Sturmian bounds for H₅⁴⁺ as a piece of the body-centred cubic lattice

Nuclei 1–5, each of charge 1, are fixed at (0,2,0), (1,1,1), (2,0,0), (2,2,2) and (3,3,3), in units of 1.5/√3. An electron in ℝ³, at distances r₁, …, r₅ from them, has H = −½Δ − 1/r₁ − … − 1/r₅ in atomic units. We enclose its ground energy E.

Bounds are rounded outwards (lower ones down, upper ones up), and the ratios Mv/v up for E's lower bound and down for its upper one. Gaps and percentages of −E come from the printed bounds.

The point group Cs makes the sites within {1,3} equivalent. The table gives the distances Rᵢⱼ, the potential of the other charges Zⱼ, and ⟨H⟩ (rounded up) in each nucleus's own 1s orbital. Distances, overlaps and matrices are shown rounded, but used unrounded.
site | to 1 | to 2 | to 3 | to 4 | to 5 | Σ Zⱼ/Rᵢⱼ | 1s energy
1 | 0 | 1.5 | 2.45 | 2.45 | 3.77 | 1.75 | −2.14
2 | 1.5 | 0 | 1.5 | 1.5 | 3 | 2.33 | −2.58
4 | 2.45 | 1.5 | 2.45 | 0 | 1.5 | 2.15 | −2.46
5 | 3.77 | 3 | 3.77 | 1.5 | 0 | 1.53 | −1.94
Site 2 gives E ≤ −2.58, and merging all 5 units of charge gives E ≥ −12.5.

In the inner product of −½Δ + k²/2, k/rᵢ = Σₙ Pᵢₙ/n, where Pᵢₙ projects on the n² Sturmians of shell n about site i (hydrogen orbitals, all with exponent k). So H ≥ −k²/2 exactly when K = Σ ZᵢPᵢₙ/n is at most k (Birman–Schwinger). Past shell N, replacing 1/n by 1/(N+1) raises K and gives a lower bound on E, while replacing it by 0 gives an upper bound. As Σₙ Pᵢₙ = 1, either leaves a finite matrix.

For N = 1, K ≤ 2.5 + ½Σ ZᵢPᵢ₁, and that sum's nonzero eigenvalues are those of Mᵢⱼ = S(Rᵢⱼ)Zⱼ, with the overlap S(R) = (1+kR)e^(−kR). For a positive v, the top one lies between the least and greatest (Mv)ᵢ/vᵢ (Collatz–Wielandt). At k = 3.1, S(1.5) = 0.054, S(2.45) = 0.0043, S(3) = 0.00094 and the rest are under 0.0005. Here are M, with its columns summed over equivalent sites, and a v:
M | 1,3 | 2 | 4 | 5 | v | Mv/v
1 | 1.004 | 0.054 | 0.004 | <0.001 | 1 | 1.063
2 | 0.108 | 1 | 0.054 | 0.001 | 1 | 1.164
4 | 0.009 | 0.054 | 1 | 0.054 | 1 | 1.117
5 | <0.001 | 0.001 | 0.054 | 1 | 1 | 1.056
So K ≤ 2.5 + 1.164/2 ≤ 3.1, and E ≥ −4.805.
For the upper bound, K ≥ Σ ZᵢPᵢ₁. At k = 1.63, S(1.5) = 0.299, S(2.45) = 0.092, S(3) = 0.044 and S(3.77) = 0.015. Here are M, with its columns summed over equivalent sites, and a v:
M | 1,3 | 2 | 4 | 5 | v | Mv/v
1 | 1.092 | 0.299 | 0.092 | 0.015 | 5 | 1.630
2 | 0.598 | 1 | 0.299 | 0.044 | 7 | 1.701
4 | 0.184 | 0.299 | 1 | 0.299 | 6 | 1.651
5 | 0.030 | 0.044 | 0.299 | 1 | 3 | 1.751
So K reaches 1.630 ≥ 1.63, and E ≤ −1.32845.

More shells, with k tuned, give these bounds in interval arithmetic. Only functions invariant under Cs are needed, as the ground state is positive.
N | functions | tail 5/(N+1) | lower | upper | gap/(−E) | time
1 | 4 | 5/2 | −4.67 | −1.36 | 117% | 20 ms
2 | 17 | 5/3 | −3.25 | −1.98 | 45% | 10 ms
3 | 44 | 5/4 | −2.95 | −2.46 | 17% | 20 ms
4 | 90 | 1 | −2.88 | −2.69 | 6.7% | 20 ms
6 | 259 | 5/7 | −2.845 | −2.807 | 1.3% | 60 ms
8 | 564 | 5/9 | −2.838 | −2.823 | 0.53% | 0.2 s
12 | 1742 | 5/13 | −2.8344 | −2.8296 | 0.17% | 2.7 s
From N = 8 to 12 the gap falls like N^−2.8. The upper bound passes site 2's −2.58 by N = 4. An uncertified Ritz calculation in 251 Gaussians gives −2.8326.

A cut only misprices the weight beyond it. Here, uncertified, are the N = 12 trial state's weights ⟨Pᵢₙ⟩ in percent, the Gaussians' ⟨1/rᵢ⟩ = −∂E/∂Zᵢ, and the same derivative of the N = 2 lower bound.
site | n=1 | 2 | 3 | 4 | 5 | 6 | n>6 | ⟨1/rᵢ⟩ | at N=2
1 | 10.6 | 25.5 | 36.0 | 19.6 | 3.8 | 1.7 | 2.8 | 0.639 | 0.913
2 | 51.3 | 34.4 | 9.3 | 3.2 | 0.8 | 0.3 | 0.7 | 1.12 | 1.43
4 | 27.4 | 30.9 | 28.0 | 9.9 | 1.6 | 0.7 | 1.5 | 0.848 | 1.07
5 | 2.1 | 7.8 | 19.7 | 27.8 | 22.8 | 10.8 | 9.0 | 0.412 | 0.730
So ⟨−½Δ⟩ ≈ −2.833 + 2×0.639 + 1.12 + 0.848 + 0.412 ≈ 0.83. Cutting only some sites from 8 shells to 2 drops the lower bound from −2.838 to −3.006 for {5} (5.9% of −E), −2.980 for {1,3} (5.0%), −2.868 for {4} (1.1%) and −2.850 for {2} (0.42%).

Changing the charge of {4}, at N = 8:
charge | E
0.25 | [−2.320, −2.304]
0.5 | [−2.474, −2.459]
0.75 | [−2.643, −2.629]
1 | [−2.838, −2.823]
1.25 | [−3.076, −3.056]
1.5 | [−3.379, −3.346]
E is concave in it, with slope −⟨1/r₄⟩. So the chords from 1 to 0.75 and 1.25 prove 0.72 ≤ ⟨1/r₄⟩ ≤ 1.02.